O(4) quantum rotors on the two-leg ladder

Each site of the infinite two-leg ladder has a unit vector n with 4 components, whose squared angular momentum L² has levels l(l + 2). A site has 2 leg bonds and 1 rung bond.
H = ½ Σ L_i² − 3 Σ_leg n_i·n_j − 9 Σ_rung n_i·n_j.
Bound the ground-state energy per site, e.

Bounds are rounded outwards (lower ones down, upper ones up). Gaps come from the printed bounds.

Write the coupling as −(15/2)n·γn, where the matrix γ has 0.2 on leg bonds and 0.6 on rung bonds. Then −1 ≤ γ ≤ 1, and dropping L² gives e ≥ −15/2. Next give each bond the share |γ_ij| of its ends' kinetic energy. Its ground state is rotation invariant, and there it is |γ_ij| times the pendulum L² − 15 cos θ, with cos θ = n_i·n_j, which is tridiagonal on the zonal harmonics C_l, since cos θ C_l = ((l + 2)C_(l+1) + l C_(l−1))/(2l + 2). Its off-diagonal entries are negative, so putting any positive numbers in place of the C_l bounds it by the least ratio of a row's value to its C_l. Successive ratios C_l/C_(l−1) = 0.541, 0.372, 0.265, 0.197, 0.182, 1, 1, … give at least −8.12. The shares add up to ½ per site, so e ≥ −4.060.

Completing a square gives L_i² ≥ div F_i − F_i² for any tangent field F_i. For a matrix B = b(γ), let F_i be the part of (Bn)_i tangent to the sphere, and s = n_i·(Bn)_i. Then L_i² ≥ 3(B_ii − s) + s² − (Bn)_i², and s² − 3s ≥ −9/4. What is left of H is a quadratic form in unit vectors, which its extreme eigenvalue bounds, so
e ≥ (3/2) tr b − 9/8 − ½ max(b² + 15γ),
with the trace taken per site and the maximum over −1 ≤ γ ≤ 1. Closed walks, with steps u = 0.2 and v = 0.6, give tr γ² = 2u² + v² = 0.44, tr γ⁴ = 6u⁴ + 12u²v² + v⁴ = 0.312 and tr γ⁶ = 20u⁶ + 90u⁴v² + 30u²v⁴ + v⁶ = 0.255296, while tr γ = tr γ³ = tr γ⁵ = 0.
b = 3.2 − 2.34γ has tr b = 3.2 and b² + 15γ = 10.24 + 0.024γ + 5.4756γ² ≤ 15.74, so e ≥ −4.195.
b = 3.82 − 2.35γ − 0.86γ² has tr b = 3.4416 and b² + 15γ = 14.5924 − 2.954γ − 1.0479γ² + 4.042γ³ + 0.7396γ⁴ ≤ 15.373, so e ≥ −3.650.
b = 3.9 − 1.92γ − 0.92γ² − 0.59γ³ has tr b = 3.4952 and b² + 15γ = 15.21 + 0.024γ − 3.4896γ² − 1.0692γ³ + 3.112γ⁴ + 1.0856γ⁵ + 0.3481γ⁶ ≤ 15.221, so e ≥ −3.493.
The spherical model's b = √(15 − 15γ) has tr b ≥ 3.5423 by Gauss quadrature, so e ≥ −3.312, which is the spin-wave energy less 9/8.

From above, independent rotors with |ψ|² = exp(κ cos θ) have ⟨cos θ⟩ = m(κ) = I₂(κ)/I₁(κ) and energy (3/8)κm − (15/2)m². At κ = 6.6, m = 0.7830 and e ≤ −2.660. The bound from a Jastrow state, |ψ|² = exp(−0.35 × potential energy), is only −1.780. If |ψ|² is the distribution of the directions of correlated Gaussian vectors, the bound is only −2.477.

The table collects the lower bounds, by the degree of b. Gaps to −2.660 are relative to the best trial state's |e|, 2.660.
method | e ≥ | gap | seconds
single bonds | −4.060 | 53% | –
degree 1 | −4.195 | 58% | 0.005
degree 2 | −3.650 | 37% | 0.007
degree 3 | −3.493 | 31% | 0.02
degree 5 | −3.380 | 27% | 0.02
degree 8 | −3.341 | 26% | 0.09
square root | −3.312 | 25% | 0.1
So −3.312 ≤ e ≤ −2.660. Second-order perturbation theory gives −(9 + 1/2 × 81)/12 ≈ −4.125, below the proved floor. Spin waves give −15/2 + 3/2 × 3.542 ≈ −2.19, above a trial state.

With the coupling scaled, and the better lower bound's gap relative to the size of the upper bound:
factor | e ≥ (bonds) | e ≥ (square root) | e ≤ | state | gap
1/8 | −0.1388 | −0.0845 | −0.0608 | Jastrow | 39%
1/4 | −0.492 | −0.323 | −0.214 | Jastrow | 51%
1/2 | −1.52 | −1.12 | −0.74 | Gaussian | 51%
2 | −9.87 | −8.62 | −7.74 | product | 11%
4 | −22.46 | −20.50 | −19.32 | product | 6.1%
16 | −104.31 | −99.88 | −97.70 | product | 2.2%